Binary alloy on the bcc lattice, with V₁, V₃ and W

The infinite bcc lattice consists of the integer points (x, y, z) with all three coordinates even or all odd, with metric R² = x² + y² + z². Each site has an occupation n = 0 or 1, and H = Σ V nᵢnⱼ + Σ W nᵢnⱼnₖ, counting each pair once, with couplings labelled by symmetry class. A solute atom has n = 1, and a host atom n = 0. W acts on every image of the straight row (0,0,0), (1,1,1), (2,2,2) (4 per site).

class | R² | example | pairs per site
1 | 3 | (0,0,0) to (1,1,1) | 4
3 | 8 | (0,0,0) to (2,2,0) | 6

Bound the least energy per site E₀ at each concentration θ from 0 to 1, for (V₁, V₃, W) = (−5, 2, 1), (8, 1, 4), (3, −1, 1), (4, −1, −1) and (5, 1, −1).

With spatial averages θ = ⟨n⟩, P = ⟨nᵢnⱼ⟩ and T = ⟨nᵢnⱼnₖ⟩, the energy per site is E = 4V₁P₁ + 6V₃P₃ + 4WT. An inequality that holds in every state of a small cluster can be averaged over all the cluster's symmetry images. That makes it a linear constraint on these moments in any configuration, periodic or not. Below, a, b, c, … are the values on a cluster's sites, in order, and brackets give the classes of their pairs. Coexisting domains of two structures attain the chord between their points (θ, E). Kanamori's method proves a chord to be E₀ by writing E minus the chord as a sum of nonnegative terms.

For (−5, 2, 1), E = −20P₁ + 12P₃ + 4T. A search of periodic cells suggests these structures, with moments (θ, P₁, P₃, T):
I: the pure host; (0, 0, 0, 0); E = 0
II: solute atoms only where 5x − z ≡ 0, 2, 6, 20 mod 24 (12-site cell, space group Ibam); (1/3, 1/6, 1/18, 0); E = −8/3
III: solute atoms only where x − z ≡ 0, 2 mod 8 (4-site cell, space group Cmme); (1/2, 3/8, 1/4, 1/4); E = −7/2
IV: host atoms only where x − z ≡ 0 mod 3 (3-site cell, space group Fmmm); (2/3, 1/2, 7/18, 1/3); E = −4
V: the pure solute; (1, 1, 1, 1); E = −4

On the straight row a (0,0,0), b (1,1,1), c (2,2,2) [ab, bc in class 1; abc in T], L₁ = ⟨b(1−a)(1−c)⟩ = θ − 2P₁ + T ≥ 0.
On the centred tetrahedron a (0,0,0), b (2,2,0), c (1,1,1), d (2,0,2), e (0,2,2) [ac, bc, cd, ce in class 1; ab, ad, ae, bd, be, de in 3], the integer N = a+b−2c+d+e has ⟨N⟩ = 2θ and ⟨N²⟩ = 8θ − 16P₁ + 12P₃, so N(N−1) ≥ 0 gives L₂ = 3θ − 8P₁ + 6P₃ ≥ 0.
Chord I–II is exact, as E + 8θ = 2L₁ + 2L₂ + 2T ≥ 0.
On the sites of L₂, N = a+b−c+d+e has ⟨N⟩ = 3θ and ⟨N²⟩ = 5θ − 8P₁ + 12P₃, so (N−1)(N−2) ≥ 0 gives L₃ = 1 − 2θ − 4P₁ + 6P₃ ≥ 0.
Chord II–III is exact, as E − (−5θ − 1) = 4L₁ + L₂ + L₃ ≥ 0.
On the sites of L₂, N = a+b−2c+d+e has ⟨N⟩ = 2θ and ⟨N²⟩ = 8θ − 16P₁ + 12P₃, so (N−1)(N−2) ≥ 0 gives L₄ = 1 + θ − 8P₁ + 6P₃ ≥ 0.
Chord III–IV is exact, as E − (−3θ − 2) = 4L₁ + L₃ + L₄ ≥ 0.
On the tetrahedron a (2,0,0), b (0,2,0), c (1,1,1), d (0,0,2) [ac, bc, cd in 1; ab, ad, bd in 3], N = a+b−c+d has ⟨N⟩ = 2θ and ⟨N²⟩ = 4θ − 6P₁ + 6P₃, so (N−1)(N−2) ≥ 0 gives L₅ = 1 − θ − 3P₁ + 3P₃ ≥ 0.
Chord IV–V is exact, as E + 4 = 4L₁ + 4L₅ ≥ 0.

The formation energies E + 4θ are −4/3 (II), −3/2 (III) and −4/3 (IV). A linear program at fixed θ also bounds E₀, starting from the range that the one-site moment leaves each term alone (Fréchet's inequalities). The table gives its bound at the θ of II, III and IV as larger clusters are admitted, and the worst gap there, relative to the 2 by which III beats a random arrangement with the same θ, which has E = −3/2.

θ | 1/3 | 1/2 | 2/3 | gap
each term alone (Fréchet) | −20/3 | −10 | −28/3 | 325%
plus L on ≤ 3 sites | −16/3 | −8 | −20/3 | 225%
plus L on ≤ 4 sites | −4 | −4 | −4 | 67%
plus L on ≤ 5 sites | −8/3 | −7/2 | −4 | 0

For (8, 1, 4), E = 32P₁ + 6P₃ + 16T. The candidates are:
I: θ = 0, E = 0
VI: solute atoms only where 2x + z ≡ 0 mod 5 (5-site cell, space group I4/m); (1/5, 0, 0, 0); E = 0
VII: solute atoms only where z ≡ 0 mod 3 (3-site cell, C11b order); (1/3, 0, 1/9, 0); E = 2/3
VIII: solute atoms only where x ≡ 0 mod 2 (2-site cell, B2 order); (1/2, 0, 1/2, 0); E = 3
IX: host atoms only where z ≡ 0 mod 3 (3-site cell, C11b order); (2/3, 1/3, 4/9, 0); E = 40/3
X: host atoms only where 2x + z ≡ 0 mod 5 (5-site cell, space group I4/m); (4/5, 3/5, 3/5, 2/5); E = 146/5
V: θ = 1, E = 54

Chord I–VI is exact, as E = 32P₁ + 6P₃ + 16T ≥ 0.
On the sites of L₂, N = a+b+c+d+e has ⟨N⟩ = 5θ and ⟨N²⟩ = 5θ + 8P₁ + 12P₃, so (N−1)(N−2) ≥ 0 gives L₆ = 1 − 5θ + 4P₁ + 6P₃ ≥ 0.
Chord VI–VII is exact, as E − (5θ − 1) = L₆ + 28P₁ + 16T ≥ 0.
On a (1,1,−1), b (0,0,0), c (2,0,0), d (0,2,0), e (1,1,1), add these lines, whose means follow the arrows:
  b − 2(a + c + d + e) → −7θ
  2(ac + ad + ce + de) → 8P₁
  3cd → 3P₃
  2ae − (bc + bd) → 0, in a further class 2, with R² = 4
Over 2⁵ states the least sum is −2, so L₇ = 2 − 7θ + 8P₁ + 3P₃ ≥ 0.
Chord VII–VIII is exact, as E − (14θ − 4) = 2L₇ + 16P₁ + 16T ≥ 0.
On (0,0,0), (1,1,1) [in class 1], L₈ = ⟨(1−a)(1−b)⟩ = 1 − 2θ + P₁ ≥ 0.
On the sites of L₇, add:
  b − 4(a + c + d + e) → −15θ
  2(ac + ad + ce + de) → 8P₁
  3cd → 3P₃
  2ae − (bc + bd) → 0, in class 2
Over 2⁵ states the least sum is −6, so L₉ = 6 − 15θ + 8P₁ + 3P₃ ≥ 0.
Chord VIII–IX is exact, as E − (62θ − 28) = 16L₈ + 2L₉ + 16T ≥ 0.
On the sites of L₂, N = a+b+c+d+e has ⟨N⟩ = 5θ and ⟨N²⟩ = 5θ + 8P₁ + 12P₃, so (N−3)(N−4) ≥ 0 gives L₁₀ = 6 − 15θ + 4P₁ + 6P₃ ≥ 0.
Chord IX–X is exact, as E − (119θ − 66) = 16L₁ + 60L₈ + L₁₀ ≥ 0.
On (0,0,0), (2,2,0) [in class 3], L₁₁ = ⟨(1−a)(1−b)⟩ = 1 − 2θ + P₃ ≥ 0.
Chord X–V is exact, as E − (124θ − 70) = 16L₁ + 64L₈ + 6L₁₁ ≥ 0.
The formation energies E − 54θ are −54/5 (VI), −52/3 (VII), −24 (VIII), −68/3 (IX) and −14 (X).

For (3, −1, 1), E = 12P₁ − 6P₃ + 4T. The candidates are:
I: θ = 0, E = 0
VIII: θ = 1/2, E = −3
XI: host atoms only where x + y + z ≡ 0 mod 4 (4-site cell, D0₃ order); (3/4, 1/2, 3/4, 1/4); E = 5/2
V: θ = 1, E = 10

On the sites of L₁₁, L₁₂ = ⟨b(1−a)⟩ = θ − P₃ ≥ 0.
Chord I–VIII is exact, as E + 6θ = 6L₁₂ + 12P₁ + 4T ≥ 0.
On a (1,1,−1), b (0,0,0), c (2,0,0), d (0,2,0), e (1,1,1), f (2,2,2), add:
  c + d − 2e − 4a → −4θ
  2ab + ac + ad − 2be → 2P₁
  −2(cf + df) → −4P₃
  2ae − (bc + bd) → 0, in class 2
  4bef → 4T
Over 2⁶ states the least sum is −4, so L₁₃ = 2 − 2θ + P₁ − 2P₃ + 2T ≥ 0.
Chord VIII–XI is exact, as E − (22θ − 14) = 10L₈ + 2L₁₂ + 2L₁₃ ≥ 0.
Chord XI–V is exact, as E − (30θ − 20) = 4L₁ + 20L₈ + 6L₁₂ ≥ 0.
The formation energies E − 10θ are −8 (VIII) and −5 (XI).

For (4, −1, −1), E = 16P₁ − 6P₃ − 4T. The candidates are:
I: θ = 0, E = 0
VIII: θ = 1/2, E = −3
V: θ = 1, E = 6

On the sites of L₁, ⟨ab(1−c) + bc(1−a)⟩ = 2P₁ − 2T, so L₁₄ = P₁ − T ≥ 0.
Chord I–VIII is exact, as E + 6θ = 6L₁₂ + 4L₁₄ + 12P₁ ≥ 0.
Chord VIII–V is exact, as E − (18θ − 12) = 12L₈ + 6L₁₂ + 4L₁₄ ≥ 0.
At θ = 1/2 the linear program's bound, with Fréchet's inequalities always kept, drops from −3 to −5 without L₁₄. No other single L matters there.

For (5, 1, −1), E = 20P₁ + 6P₃ − 4T. The candidates are:
I: θ = 0, E = 0
VI: θ = 1/5, E = 0
VII: θ = 1/3, E = 2/3
VIII: θ = 1/2, E = 3
XII: host atoms only at (0,0,0), (0,2,0), (0,0,2), with periods (2,2,2), (2,−2,2), (−2,2,2) (8-site cell, space group Im-3m); (5/8, 1/4, 1/2, 1/4); E = 7
XIII: host atoms only at (0,0,0), with periods (0,2,0), (2,0,2), (2,0,−2) (4-site cell, space group P4/mmm); (3/4, 1/2, 7/12, 1/2); E = 23/2
XIV: host atoms only at (0,0,0), with periods (2,2,2), (2,−2,2), (−2,2,2) (8-site cell, space group Im-3m); (7/8, 3/4, 3/4, 3/4); E = 33/2
V: θ = 1, E = 22

Chord I–VI is exact, as E = 4L₁₄ + 16P₁ + 6P₃ ≥ 0.
Chord VI–VII is exact, as E − (5θ − 1) = L₆ + 4L₁₄ + 12P₁ ≥ 0.
Chord VII–VIII is exact, as E − (14θ − 4) = 2L₇ + 4L₁₄ ≥ 0.
On a (0,0,0), b (2,0,0), c (−1,1,1), d (1,1,1), e (0,2,2), add:
  −2(a + c) − 3(d + e) → −10θ
  2de + ac + ad + bd + ce → 6P₁
  2ae → 2P₃
  cd − ab → 0, in class 2
  −bde → −T
Over 2⁵ states the least sum is −4, so L₁₅ = 4 − 10θ + 6P₁ + 2P₃ − T ≥ 0.
Chord VIII–XII is exact, as E − (32θ − 13) = L₈ + L₁₄ + 3L₁₅ ≥ 0.
On a (1,1,−1), b (0,0,0), c (2,0,0), d (0,2,0), e (1,−1,1), f (−1,1,1), g (1,1,1), k (0,0,2), l (2,2,2), add:
  −5(a + b + c + d + e + f + k + l) − 10g → −50θ
  7(bg + gl) + 2(ab + be + bf) + ac + ad + ce + cg + df + dg + ek + fk + gk → 29P₁
  2(cl + dl + kl) + ae + af + cd + ck + dk + ef → 12P₃
  ag + eg + fg − (bc + bd + bk) → 0, in class 2
  ak + cf + de − (al + el + fl) → 0, in a further class 4, with R² = 11
  −8bgl → −8T
Over 2⁹ states the least sum is −20, so L₁₆ = 20 − 50θ + 29P₁ + 12P₃ − 8T ≥ 0.
Chord XII–XIII is exact, as E − (36θ − 31/2) = (11/2)L₈ + (1/2)L₁₆ ≥ 0.
On the sites of L₁₆, add:
  −4(b + l) − 6(a + c + d + e + f + k) − 8g → −52θ
  4(bg + gl) + 2(ab + be + bf) + ac + ad + ce + cg + df + dg + ek + fk + gk → 23P₁
  2(cl + dl + kl) + ae + af + cd + ck + dk + ef → 12P₃
  ag + eg + fg − (bc + bd + bk) → 0, in class 2
  ak + cf + de − (al + el + fl) → 0, in class 4
  −5bgl → −5T
Over 2⁹ states the least sum is −23, so L₁₇ = 23 − 52θ + 23P₁ + 12P₃ − 5T ≥ 0.
Chord XIII–XIV is exact, as E − (40θ − 37/2) = 7L₈ + (3/2)L₁₄ + (1/2)L₁₇ ≥ 0.
Chord XIV–V is exact, as E − (44θ − 22) = 16L₈ + 6L₁₁ + 4L₁₄ ≥ 0.
The formation energies E − 22θ are −22/5 (VI), −20/3 (VII), −8 (VIII), −27/4 (XII), −5 (XIII) and −11/4 (XIV). At θ = 1/2 the linear program's bound drops from 3 to 53/19 without L₁₄. No other single L matters there.

The searches whose results were kept took 2 s.